The spin of three strongly repelling electrons on an eight-dot piece of the triangular lattice

The dots, with one orbital each, lie on a triangular grid:

 1   2   3
   4   5   6   7
             8

The 12 nearest-neighbour bonds are 1–2–3, 4–5–6–7–8, 1–4, 2–4, 2–5, 3–5, 3–6 and 6–8. The Hamiltonian is H = −Σ tᵢⱼhᵢⱼ + U Σ nᵢ↑nᵢ↓, where hᵢⱼ = Σσ (c†ᵢσ cⱼσ + h.c.) hops along a bond. The hopping tᵢⱼ is −0.5 on 1–4, and −1 on the other bonds.

This finite Hubbard model holds three electrons, and E(S) is its lowest energy with total spin S. Which spin does the ground state have at large U, and from which U on can that be proved?

Each U that suffices for the proof is rounded up, as are bounds marked ≤, and any U up to which a trial state wins is rounded down. Ratios and percentages come from the printed numbers.

The one-electron levels are −1.9539, −1.5412, −1 (twice), −0.1922, 0.5609, 1.9246 and 3.2017. The fully polarized state fills the lowest three, for an energy of −4.4951 at any U. Let T be the hopping, P project on states with no doubly occupied dot, and Q = 1 − P. At U = ∞ only PTP is left.

S | multiplets in P | in Q | lowest of T | lowest of PTP
1/2 | 112 | 56 | −5.4490 | −4.4173
3/2 | 56 | 0 | −4.4951 | −4.4951

The quartet wins at U = ∞, and since that state feels no repulsion, its energy E* ≈ −4.4951 is an upper bound at every U. For another spin, let γ be the height of PTP above E*, and κ the depth of T below E*, so that Q(H − E*)Q ≥ U − κ. With B = QTP, the Schur complement shows that this spin lies above E* once U > κ + ‖B(PTP − E*)⁻¹B†‖, and more crudely once U > κ + ‖B‖²/γ. For S = 1/2 the crude value is about 0.9539 + 14.73/0.0778. Keeping all of QHQ gives the exact U at which the spin passes E*. Each value is rounded up and verified (0.03 s in all), and covers every larger U.

S | κ | γ | ‖B‖² | U that suffices: crude | with the resolvent | with all of QHQ
1/2 | 0.9539 | 0.0778 | 14.73 | 191 | 28.6 | 24.7

So the ground state is a quartet for every U ≥ 24.7. The crude test asks for 7.7 times that, and the resolvent for 1.16 times. Trial states show where full polarization fails. Moving the top electron to the lowest orbital with its spin reversed gains 0.9539, and costs U times the double occupancy Σ⟨nᵢ↑⟩⟨nᵢ↓⟩ = 0.067×0.067 + 0.348×0.263 + 0.352×0.138 + 0.322×0.0002 + 0.473×0.129 + 0.354×0.327 + 2×0.042×0.038 ≈ 0.325. A Gutzwiller factor g on the doubly occupied amplitudes trades one for the other.

g | ⟨T⟩ − E* ≤ | double occupancy ≤ | beats E* for U <
1 | −0.9538 | 0.32476 | 2.93
0.7 | −0.8331 | 0.19073 | 4.36
0.5 | −0.5838 | 0.10734 | 5.43
0.3 | −0.1751 | 0.04149 | 4.22
0.2 | 0.0873 | 0.01888 | never

The best state with one reversed spin beats E* up to U = 24.6. The threshold for full polarization therefore lies between 24.6 and 24.7. The table's best Gutzwiller state gets to 22% of the latter. Uncertified values of E(S) − E*, for the spins that depend on U, are:

U | S = 1/2
1 | −0.686
2 | −0.508
5 | −0.248
10 | −0.104
20 | −0.017
50 | 0.039
100 | 0.058

Other electron numbers N < 8 go the same way. Near ties at U = ∞ are left undecided.

N | E* | other S | κ | γ | ‖B‖² | U with the resolvent | with all of QHQ
2 | −3.4951 (S = 1) | 0 | 0.4127 | 0.1874 | 13.46 | 8.77 | 4.86
4 | −5.4951 (S = 2) | 0 | 1.4951 | 0.1296 | 22.08 | 19.3 | 14.8
4 | the same | 1 | 0.9539 | 0.0568 | 14.86 | 26.4 | 22.6
5 | −5.6873 (S = 5/2) | 1/2 | 2.3029 | 0.0919 | 22.84 | 36.3 | 31.7
5 | the same | 3/2 | 1.7617 | 0.0489 | 14.95 | 36.4 | 32.3
6 | −5.1264 (S = 3) | 0 | 3.8638 | 0.1503 | 24.96 | 43.7 | 38
6 | the same | 1 | 3.8638 | 0.0548 | 22.98 | 67 | 61.3
6 | the same | 2 | 2.5148 | 0.0291 | 14.79 | 66.1 | 61.7
7 | −3.202 (S = 3/2, 5/2 or 7/2, within 0.01) | – | – | – | – | – | –